Two-electron density-matrix bounds for quintet ReH, (6e, 6o)

The bond length is set to 1.64 Å. H is the Coulomb Hamiltonian of 6 electrons in the 6 natural orbitals of a ⁵A₁ CASSCF/def2-SVP (core potential on Re) solution, with 5 inner orbitals (3 a₁, 1 b₁, 1 b₂) kept full. This finite model is defined by its integrals in double precision, and its lower bounds say nothing about the continuum.

Orbitals (C2v labels; main atomic weights):
1 (a₁): σ; H 1s 52%, Re 5d 46%
2 (a₁), 3 (a₂): Re 5dδ
4 (b₁), 5 (b₂): Re 5dπ
6 (a₁): σ*; H 1s 38%, Re 5d 33%

The determinant Φ with occupations |211110⟩ and unpaired spins up lies at −78.0343 hartree. E is H's lowest quintet eigenvalue, in millihartree (mEh) from there, and −E will be called the correlation energy. How closely does each positivity condition bound E, and what does it forbid?

Energy bounds are rounded outwards (lower ones down, upper ones up). The gaps and percentages that follow come from the printed numbers, and are rounded up where marked ≤.

⟨H⟩ is linear in the one- and two-electron density matrices (the moments), so its minimum under conditions that every state obeys is a lower bound, here certified in interval arithmetic. The minimizing moments are called the optimum. With annihilators a, occupations n = a†a and their total N, ⟨B†B⟩ ≥ 0 for any linear combination B of monomials aa (D), a†a† (Q) or a†a (G). With S_z = S = 2, the sum rules are ⟨X(N↑ − 5)⟩ = ⟨X(N↓ − 1)⟩ = ⟨XS₊⟩ = 0 for X = 1 or a†a. They fix 10 ↑↑, 5 ↑↓ and 0 ↓↓ electron pairs, and 0, 5 and 10 hole pairs. The 276 distinct moments fill blocks of these sizes.
operators | A₁ | A₂ | B₁ | B₂
D, Q, ΔS_z = 0 | 12 | 8 | 8 | 8
D, Q, ΔS_z = ±1 | 3 | 4 | 4 | 4
G, ΔS_z = 0 | 24 | 16 | 16 | 16
G, ΔS_z = ±1 | 12 | 8 | 8 | 8

H couples Φ by V = 150 mEh to a function with occupations |011112⟩ that lies Δ = 927 above it, so those two alone reach about Δ/2 − √(V² + Δ²/4) = −24. Full CI (11 ⁵A₁ functions) gives a state Ψ with the leading weights |211110⟩ 0.964, |011112⟩ 0.025, |111111⟩ 0.011 and occupations 1.940, 1.000, 1.000, 1.000, 1.000, 0.060. Ψ proves E ≤ −27.2911 and is numerically exact, so a lower bound's gap to that is its own slack.

In the ladder, Pauli caps each spin orbital at one electron. An eigenvalue is the least value of a condition's mean square over B with coefficients of norm 1, and the last column has those below −10⁻⁵ of the next two conditions, at each optimum.
conditions | E ≥ | gap | gap over −E | seconds | eigenvalues
D | −899 | 871.7089 | 3194% | 0.03 | Q −2.0, G −5.7
D+Pauli | −368 | 340.7089 | 1248% | 0.03 | Q −1.0, G −2.3
DQ | −28.353 | 1.0619 | 3.9% | 0.04 | G −0.014
DG | −27.2912 | 0.0001 | ≤ 0.00037% | 0.06 | –
DQG | −27.2912 | 0.0001 | ≤ 0.00037% | 0.07 | –

D alone lets orbital 1 [σ] hold 2.78 electrons, and Pauli closes 61% of the D gap.

The D+Pauli optimum violates Q, for example on orbitals 1 [σ] and 4 [Re 5dπ]. For B = a†₁↑a†₄↑, B†B = (1−n₁↑)(1−n₄↑) = 1 − n₁↑ − n₄↑ + n₁↑n₄↑ has the rounded mean 0.000 in Ψ, but −0.929 in that optimum. In all, Q closes 99.7% of the D+Pauli gap. Imposing this inequality alone gives E ≥ −354, or 4.1% of the gain from Q. All of Q on these 2 orbitals gives E ≥ −286, or 24% of that gain.

The DQ optimum violates G, for example on orbitals 1 [σ] and 6 [σ*]. Take B₁ = a†₆↑a₁↓ and B₂ = a†₁↑a₆↓.
rounded mean of | Ψ | DQ
B₁†B₁ = n₁↓(1−n₆↑) = n₁↓ − n₁↓n₆↑ | 0.964 | 0.960
B₂†B₂ = (1−n₁↑)n₆↓ = n₆↓ − n₁↑n₆↓ | 0.025 | 0.019
B₁†B₂ = a†₁↓a₆↑a†₁↑a₆↓ = −a†₁↑a†₁↓a₆↓a₆↑ | 0.155 | 0.165
In the last column the cross term's size exceeds the Cauchy–Schwarz limit √(0.960×0.019) = 0.135. For B = B₁ − 5B₂, ⟨B†B⟩ = 0.960 + 25×0.019 − 10×0.165 = −0.215, against 0.039 in Ψ. In all, G closes 99.99% of the DQ gap. Imposing this 2×2 block alone gives E ≥ −27.4682, or 83% of the gain from G. All of G on these 2 orbitals gives E ≥ −27.4682, or 83% of that gain.

The optima's moments, here and above, are uncertified. In this selection, n with no arrow counts both spins, and S is an orbital's spin.
rounded mean of | Ψ | DQG | DQ
n₁ | 1.940 | 1.940 | 1.941
n₂, n₃, n₄, n₅ | 1.000 | 1.000 | 1.000
n₆ | 0.060 | 0.060 | 0.059
a†₆↑a†₆↓a₁↓a₁↑ | −0.155 | −0.155 | −0.165
S₂·S₃ | 0.250 | 0.250 | 0.249

So −27.2912 ≤ E ≤ −27.2911.